A two-electron CdTe quantum dot in a magnetic field

Two electrons move in a continuous plane with ħω₀ = 3 meV of parabolic confinement and a perpendicular field of 4 T. CdTe is modelled by one band with m* = 0.096, dielectric constant 10.2 and |g*| = 1.6, taking 1 hartree = 27211.4 meV and μ_B = 0.057884 meV/T as exact. Is the ground state a singlet or a triplet?

Bounds on ε, on energies and on the fields at which levels change order are rounded outwards (lower ones down, upper ones up). Percentages come from the printed bounds.

In meV, ½ħω_c = 0.057884 × 4/0.096 = 2.41183, ħω = √(3² + 2.41183²) = 3.84928, and the effective hartree is 27211.4 × 0.096/10.2² = 25.1086. So the relative motion is p² + r²/4 + λ/r with λ = √(25.1086/3.84928) = 2.55400. If λ/r raises its lowest level of angular momentum m by ε, the energy is 3.84928(2 + m + ε) − 2.41183m, less 1.6 × 0.057884 × 4 = 0.37046 for the triplets of odd m. Only m ≥ 0 can win.

In the free state, Bazley gives ε ≥ min(λ/⟨r⟩, 2), and first order ε ≤ λ⟨r⟩/(2m + 1). The tangent 1/r ≥ 3/2a − r²/2a³ leaves an oscillator.
m | ⟨r⟩ | Bazley | a | tangent | first order
0 | √(π/2) | 2.000 | 1.9 | 2.0163 + 1(√0.2553 − 1), so 1.521 | 3.201
1 | (3/2)√(π/2) | 1.358 | 2.3 | 1.6657 + 2(√0.5802 − 1), so 1.189 | 1.601
2 | (15/8)√(π/2) | 1.086 | 2.7 | 1.4189 + 3(√0.7405 − 1), so 1.000 | 1.201

Now let f be that state times n powers of r. Rayleigh–Ritz gives upper bounds, and the inner projection λ/r ≥ λ|g⟩⟨g|r|g⟩⁻¹⟨g|, on the functions g = (free Hamiltonian − energy)f, gives lower ones.
m | at λ = 0 | simple bounds | n = 8
0 | 7.699 | [15.397, 20.021] | [15.63668, 15.63669]
1 | 8.766 | [13.992, 14.929] | [14.25422, 14.25423]
2 | 10.573 | [14.753, 15.197] | [14.94132, 14.94133]
The tangent at a = 3 puts m = 3 above 15.023 even with the Zeeman term, and rises by about 1.1 for each further m. So the ground state is the m = 1 triplet, with the m = 2 singlet 0.68709 to 0.68711 meV higher. Of the listed m, the simple bounds would leave m = 1 and 2 open.

The first five m have these energies at other fields, where a higher m may lie lower.
B (T) | ħω | λ | m = 0 | m = 1 | m = 2 | m = 3 | m = 4
0 | √(9 + 0²) = 3.000 | 2.893 | [12.774, 12.775] | [13.783, 13.784] | [15.829, 15.830] | [18.270, 18.271] | [20.895, 20.896]
1 | √(9 + 0.6030²) = 3.060 | 2.865 | [12.980, 12.981] | [13.320, 13.321] | [14.904, 14.905] | [16.702, 16.703] | [18.873, 18.874]
2 | √(9 + 1.206²) = 3.233 | 2.787 | [13.572, 13.573] | [13.294, 13.295] | [14.505, 14.506] | [15.762, 15.763] | [17.585, 17.586]
6 | √(9 + 3.618²) = 4.700 | 2.311 | [18.405, 18.406] | [16.049, 16.050] | [16.414, 16.415] | [16.213, 16.214] | [17.371, 17.372]
8 | √(9 + 4.8237²) = 5.6805 | 2.102 | [21.506, 21.507] | [18.265, 18.266] | [18.430, 18.431] | [17.736, 17.737] | [18.801, 18.802]
12 | √(9 + 7.236²) = 7.833 | 1.790 | [28.061, 28.062] | [23.228, 23.229] | [23.190, 23.191] | [21.705, 21.706] | [22.780, 22.781]

These selected pairs of levels provably change order:
m | n | between (T) | width/upper end | time
0 and 1 | 2 | 1.26 and 2.50 | 50% | 0.44 s
0 and 1 | 3 | 1.5398 and 1.5409 | 0.071% | 0.27 s
0 and 1 | 4 | 1.54024 and 1.54026 | 0.0013% | 0.24 s
1 and 3 | 8 | 6.42607 and 6.42608 | 0.00016% | 0.27 s
1 and 2 | 8 | 10.89518 and 10.89519 | 9.2×10⁻⁵% | 0.31 s